Finite-size gap criteria for an AKLT chain with biaxial anisotropy

On an infinite chain with the Cartesian spin-1 states |x⟩, |y⟩, |z⟩, Ω has amplitudes ⋯A(s₁)A(s₂)⋯, where
A(x) = [[0,1], [1,0]]
A(y) = [[0,5], [−5,0]]
A(z) = [[6,0], [0,−6]]
In H = Σhᵢ, each h projects 2 adjacent sites on the kernel of their density matrix in Ω. Bound the bulk gap Δ.

All bounds are rounded outwards (lower ones down, upper ones up). The percentage width comes from the printed bounds, as does the factor after “at least”, which is rounded down.

The entries of A(s₁)A(s₂) give the 2-site states that occur in Ω:
(1,1): |xx⟩ − 5|xy⟩ + 5|yx⟩ − 25|yy⟩ + 36|zz⟩
(1,2): −6|xz⟩ − 30|yz⟩ + 6|zx⟩ + 30|zy⟩
(2,1): 6|xz⟩ − 30|yz⟩ − 6|zx⟩ + 30|zy⟩
(2,2): |xx⟩ + 5|xy⟩ − 5|yx⟩ − 25|yy⟩ + 36|zz⟩
They span 4 of 9 dimensions. Products of length 2 span all 2×2 matrices and 3 sites have exactly 4 zero-energy states. So on any longer stretch those differ only by their end indices, and Ω is the infinite chain's only one. The range of h is the orthogonal complement, spanned by these orthogonal vectors (squared norms in brackets):
φ₁ = 3|xx⟩ + 3|yy⟩ + 2|zz⟩ (22); φ₂ = 79|xx⟩ − 53|yy⟩ − 39|zz⟩ (10571)
φ₃ = |xy⟩ + |yx⟩ (2)
φ₄ = |xz⟩ + |zx⟩ (2)
φ₅ = |yz⟩ + |zy⟩ (2)

H² is H plus anticommutators, and only those of overlapping terms can be negative. Projectors obey {h₁,h₂} ≥ −c(h₁ + h₂), where c² is the largest eigenvalue x < 1 of h₁h₂. Its distinct blocks with such an x above 0, with the inner products of the unnormalized vectors:
φ₁|x⟩, φ₂|x⟩, φ₃|y⟩, φ₄|z⟩ against |x⟩φ₁, |x⟩φ₂, |y⟩φ₃, |z⟩φ₄: [[9,237,3,2], [237,6241,−53,−39], [3,−53,1,0], [2,−39,0,1]]; (923521x − 230400)(4x − 1)(x − 1)² = 0; x = 1/4
φ₁|y⟩, φ₂|y⟩, φ₃|x⟩, φ₅|z⟩ against |y⟩φ₁, |y⟩φ₂, |x⟩φ₃, |z⟩φ₅: [[9,−159,3,2], [−159,2809,79,−39], [3,79,1,0], [2,−39,0,1]]; (923521x − 28224)(4x − 1)(x − 1)² = 0; x = 1/4
φ₁|z⟩, φ₂|z⟩, φ₄|x⟩, φ₅|y⟩ against |z⟩φ₁, |z⟩φ₂, |x⟩φ₄, |y⟩φ₅: [[4,−78,3,3], [−78,1521,79,−53], [3,79,1,0], [3,−53,0,1]]; (3694084x − 112225)(4x − 1)(x − 1)² = 0; x = 1/4
φ₃|z⟩, φ₄|y⟩, φ₅|x⟩ against |z⟩φ₃, |y⟩φ₄, |x⟩φ₅: [[0,1,1], [1,0,1], [1,1,0]]; (4x − 1)²(x − 1) = 0; x = 1/4
So c ≤ 1/2: H² ≥ (1 − 2c)H just fails.

Finite-size criteria. Let εₘ be the least nonzero level of m consecutive terms. Here ε₂ ≥ 1/2, so for weights wⱼ the translates of (Σwⱼhⱼ)² sum to at least ε₂(Σwⱼ)²H/2, by Cauchy–Schwarz. That sum counts the products of terms n apart with weight qₙ = Σwⱼwⱼ₊ₙ. Compared with q₁H², it lacks only products of commuting terms, which are ≥ 0, and h² = h bounds its excess.
Knabe's flat weights: w = (1, 1), q = (2, 1), so H² + H ≥ (2²/2)·1/2H, which is empty unless ε₂ > 1/2.

The transfer map E(X) = ΣA(s)XA(s)ᵀ is [[36,26], [26,36]] on X₁₁,X₂₂ and [[−36,−24], [−24,−36]] on X₁₂,X₂₁. From (x + 60)(x + 12)(x − 10)(x − 62) = 0 its top eigenvalue is λ = 62, with left eigenvector L = diag(1, 1) and right R = diag(1, 1). The next in modulus is −60, so the correlation length is 30.5.

Upper bound. Superpose, with phases zˣ = e^(ikx), the states in which site x has B in place of A, where B(x) = 0, B(y) = 4e₁₁ − e₂₂, B(z) = 3e₁₂ − 3e₂₁ in matrix units eᵢⱼ. A term of H feels only the copies with B under it, and each φ contributes:
φ | N = ⟨φ|BA + zAB⟩ | tr(N†LNR)/‖φ‖²
φ₁ | (24+21z)e₁₂ + (−21−24z)e₂₁ | 1017/11 + (1008/11) cos k
φ₂ | (−358−437z)e₁₂ + (437+358z)e₂₁ | 60.3790 + 59.1982 cos k
φ₃ | (4−z)e₁₂ + (−1+4z)e₂₁ | 17 − 8 cos k
φ₄ | (3−3z)e₁₁ + (−3+3z)e₂₂ | 18 − 18 cos k
φ₅ | (9+9z)e₁₁ + (−9−9z)e₂₂ | 162 + 162 cos k
The sum 349.834 + 286.835 cos k, over λ²tr(LR) = 7688, is the energy per site: 0.008194 at k = π. Copies 0,1,2,3 sites apart overlap by 35/124, −437/1922, 0.231, −0.226, and the Fourier sum of all overlaps is the squared norm per site, 61/4. So Δ ≤ 0.000538. The single mode Σₓe^(ikx)(Oₓ − ⟨O⟩)Ω with O = |z⟩⟨y| and k = π gives 0.0214. Optimizing B on 1, 2, 3, 4, 5 sites (8, 24, 72, 216, 648 parameters, 2 s) gives Δ ≤ 0.0005374, 0.0005374, 0.0005374, 0.0005374, 0.0005374 at k = π.

The lower bounds from each length follow, but no length makes a finite-size criterion positive. A semidefinite program also finds a γ for which H² − γH splits into positive m-term pieces and positive distant products, so Δ ≥ γ.
m | largest matrix | εₘ ≥ | unknowns in the program | γ | seconds
2 | 7 | 1/2 | 6 | none | 0.01
3 | 21 | 0.2931 | 78 | 0.000443 | 0.05
4 | 61 | 0.1913 | 780 | 0.000520 | 0.4
5 | 183 | 0.1344 | 7260 | 0.0005347 | 61
6 | 547 | 0.0995 | – | not run | 1

So 0.0005347 ≤ Δ ≤ 0.0005374, a width of 0.50% of the upper bound. The level ε₆ exceeds Δ by a factor of at least 185.

Multiplying A(x) by t and rebuilding h gives these brackets, from γ on 4 terms and B on 4 sites:
t | correlation length | Δ
1/3 | 274 | 0.00000641 to 0.00000664
1/2 | 122 | 0.0000325 to 0.0000336
1 | 30.5 | 0.000520 to 0.000538
2 | 7.61 | 0.00835 to 0.00856
3 | 3.36 | 0.0414 to 0.0423